Ising model on the stuffed kagome lattice: how to share the energy among clusters

The infinite stuffed kagome lattice consists of the integer points (x, y), of type A where x and y are both even and B elsewhere, with metric R² = x² + xy + y². Each site has a spin σ = ±1, and H = Σ J σᵢσⱼ, counting each pair once, with couplings labelled by symmetry class.

class | R² | example | pairs per site
1 | 1 | (0,0) to (1,0), A–B | 3/2
1′ | 1 | (1,0) to (0,1), B–B | 3/2
2 | 3 | (0,0) to (1,1), A–B | 3/2

Bound the ground-state energy per site, E₀, for (J₁, J₁′, J₂) = (3, 3, −1), (−4, 2, 1) and (2, 2, 1).

With spatial averages C = ⟨σᵢσⱼ⟩, the energy per site is E = (3/2)J₁C₁ + (3/2)J₁′C₁′ + (3/2)J₂C₂. If a cluster's energy ε averages to E over its symmetry images, then E₀ ≥ min ε. Equal shares divide each coefficient by the number of such terms in the cluster. Optimized shares, from a linear program, move weight between terms that are congruent under the lattice's symmetries. Consistent marginals also allow differences of congruent products that are not in H, which average to zero too. Every bound is checked exactly on all states. The clusters need not be nested, and a site's letter also stands for its value.

sites | cluster | terms in C₁, C₁′, C₂ | states up to symmetry
6 | a (0,0), b (1,0), c (2,0), d (0,1), e (1,1), f (0,2) | 6, 3, 3 | 20
7 | a (1,0), b (2,0), c (0,1), d (1,1), e (2,1), f (0,2), g (1,2) | 6, 6, 4 | 48
9 | a (0,0), b (1,0), c (2,0), d (0,1), e (1,1), f (2,1), g (0,2), k (1,2), l (2,2) | 10, 6, 6 | 168
12 | a (1,−1), b (2,−1), c (0,0), d (1,0), e (2,0), f (−1,1), g (0,1), k (1,1), l (2,1), m (−1,2), o (0,2), p (1,2) | 12, 12, 9 | 752

The 6-site cluster can be checked by hand. The table below lists its states up to symmetry and a flip of all spins, with their sums of the terms in C₁, C₁′, C₂, and their energies.
For (3, 3, −1), equal shares for (C₁, C₁′, C₂) are (3/4, 3/2, −1/2), which gives ε₁ ≥ −9/2.
For (−4, 2, 1), equal shares are (−1, 1, 1/2), which gives ε₂ ≥ −9/2.
For (2, 2, 1), equal shares are (1/2, 1, 1/2), which gives ε₃ ≥ −5/2.

abcdef | sums of its terms | 4ε₁ | 2ε₂ | 2ε₃
++++++ | 6, 3, 3 | 30 | −3 | 15
+++++− | 2, 3, 1 | 22 | 3 | 9
++++−+ | 2, −1, 1 | −2 | −5 | 1
++++−− | 2, −1, −1 | 2 | −7 | −1
+++−−+ | −2, −1, −1 | −10 | 1 | −5
+++−−− | 2, −1, −3 | 6 | −9 | −3
++−++− | −2, 3, −1 | 14 | 9 | 3
++−−++ | −2, −1, 3 | −18 | 5 | −1
++−−+− | −2, −1, 1 | −14 | 3 | −3
+−+−−+ | −6, 3, −3 | 6 | 15 | −3

For (3, 3, −1), take σ = −1 only where x − y ≡ 0 mod 3 (12-site √3×√3 cell). Its moments (C₁, C₁′, C₂) are (−1/3, −1/3, 1), so E₀ ≤ −9/2. The table gives a lowest state of each cluster under equal shares, and its lower bounds. Gaps, in brackets, are relative to the ordering energy (a uniformly random configuration’s energy minus this one’s), 9/2. Consistent marginals gain nothing over optimized shares on these clusters. An entry “same” repeats the bound to its left.

sites | lowest state | equal | optimized
6 | ++−−++ | −9/2 | same
7 | +−−+++− | −6 (33%) | −9/2
9 | ++−−+++−+ | −24/5 (6.7%) | −9/2
12 | +−+−+−++−+−+ | −59/12 (9.3%) | −9/2

So E₀ = −9/2. On 7 sites equal shares pick +−−+++−, which, averaged over the cluster's symmetries, gives ⟨bd⟩ = 0 but ⟨ab⟩ = −1, although these are congruent.

For (−4, 2, 1), take σ = +1 only at (0,0), (0,1), (3,1), (0,2), (1,2), with periods (2,2), (−2,4) (12-site √3×√3 cell). Its moments are (1/3, −1/3, −1), so E₀ ≤ −9/2. Gaps, in brackets, are relative to the ordering energy, 9/2. Consistent marginals gain nothing over optimized shares on these clusters.

sites | lowest state | equal | optimized
6 | +++−−− | −9/2 | same
7 | ++−++−− | −13/2 (44%) | −9/2
9 | +++−−+−−+ | −49/10 (8.9%) | −9/2
12 | +−++++−−+−−− | −31/6 (15%) | −9/2

So E₀ = −9/2. On 7 sites equal shares pick ++−++−−, which gives ⟨ad⟩ = 0 but ⟨ac⟩ = −1.

For (2, 2, 1), take σ = −1 only where y ≡ 1 mod 2 (4-site cell). Its moments are (−1/3, −1/3, −1/3), so E₀ ≤ −5/2. Gaps, in brackets, are relative to the ordering energy, 5/2. Consistent marginals gain nothing over optimized shares on these clusters.

sites | lowest state | equal | optimized
6 | +++−−+ | −5/2 | same
7 | +−+−+−+ | −7/2 (40%) | −5/2
9 | +−+−+−+−+ | −33/10 (32%) | −5/2
12 | ++−−−++++−−− | −5/2 | same

So E₀ = −5/2.

The linear programs for the two largest clusters took 0.07 s on 9 sites and 0.2 s on 12 sites.